Which solvable potential comes closest to a charge with two screening lengths?

In the continuum in three dimensions, H = −½∇² + V(r) in atomic units, with V(r) = −(4e^(−r) + 2e^(−4r))/r. With n radial nodes, bound the levels (n = 0, ℓ = 0) and (n = 1, ℓ = 0) by pointwise comparison with solvable potentials. Errors, in brackets, are relative to the binding energy.

Bounds are rounded outwards (lower ones down, upper ones up). Errors and the gap come from the printed numbers.

Let U be V plus the centrifugal term. If U − W ≥ c everywhere, min–max puts each level above c plus W's level, and U − W ≤ c puts it below. Each c is proved in interval arithmetic, for rounded parameters. Only some of the forms tried are listed. On each side the last is the best, leaving aside any that barely improves on a simpler one. Errors are measured from the middle of the node count's interval.

For n = 0, ℓ = 0, U = −(4e^(−r) + 2e^(−4r))/r, and a validated node count gives −9.296 < E < −9.295.
- The Kratzer form, W = ½[s(s − 1)/r² − b/r], has the level ½[−b²/(2n + 2s)²]. With s = 0.88 and b = 8.98: W = −0.0528/r² − 4.49/r and U − W ≥ 0, tightest at r ≈ 0.074 and ∞. Adding ½[−(8.98/1.76)²] ≈ −13.017 gives E ≥ −13.02 (40%).
- The Eckart form, W = ½[s(s − 1)α²/sinh²(αr) − bα coth(αr)], has the level ½[−b²/(2n + 2s)² − α²(n + s)²] if b > 2α(n + s)². With α = 2.1, s = 0.99 and b = 11.7: W = −0.0218295/sinh²(2.1r) − 12.285 coth(2.1r) and U − W ≥ 10.175, tightest at r ≈ 0.28. Adding ½[−(11.7/1.98)² − 2.079²] ≈ −19.620 gives E ≥ −9.45 (1.7%).
- Coulomb, with s = 1 and b = 11.2: W = −5.6/r and U − W ≤ 7.143, tightest at r ≈ 0.19. Adding ½[−(11.2/2)²] ≈ −15.680 gives E ≤ −8.53 (8.2%).
- Eckart, with α = 1.5, s = 1 and b = 11.5: W = −8.625 coth(1.5r) and U − W ≤ 8.748, tightest at r ≈ 0.18. Adding ½[−(11.5/2)² − 1.5²] ≈ −17.656 gives E ≤ −8.90 (4.3%).
- From above, the search found no gain from moving s away from 1 in the Coulomb form.
The gap is 5.9%. This is how far the two best curves lie from U:
r | 0.05 | 0.12 | 0.24 | 0.44 | 0.71
probability inside r | 2% | 15% | 49% | 85% | 98%
Eckart, below | 0.380 | 0.062 | 0.008 | 0.087 | 0.492
Eckart, above | 2.380 | 0.192 | 0.065 | 0.472 | 0.731

For n = 1, ℓ = 0, U = −(4e^(−r) + 2e^(−4r))/r, and a validated node count gives −0.2086 < E < −0.2085.
- Eckart, with α = 1.1, s = 0.95 and b = 10.6: W = −0.0287375/sinh²(1.1r) − 5.83 coth(1.1r) and U − W ≥ 5.6821, tightest at r ≈ 1.6. Adding ½[−(10.6/3.9)² − 2.145²] ≈ −5.99414 gives E ≥ −0.313 (50%).
- Eckart, with α = 0.94, s = 1 and b = 8.73: W = −4.1031 coth(0.94r) and U − W ≤ 4.1031, tightest at r ≈ 0.75 and ∞. Adding ½[−(8.73/4)² − 1.88²] ≈ −4.1489 gives E ≤ −0.045 (78%).

By these comparisons, the step from (n = 0, ℓ = 0) up to (n = 1, ℓ = 0) is between 8.58 and 9.41.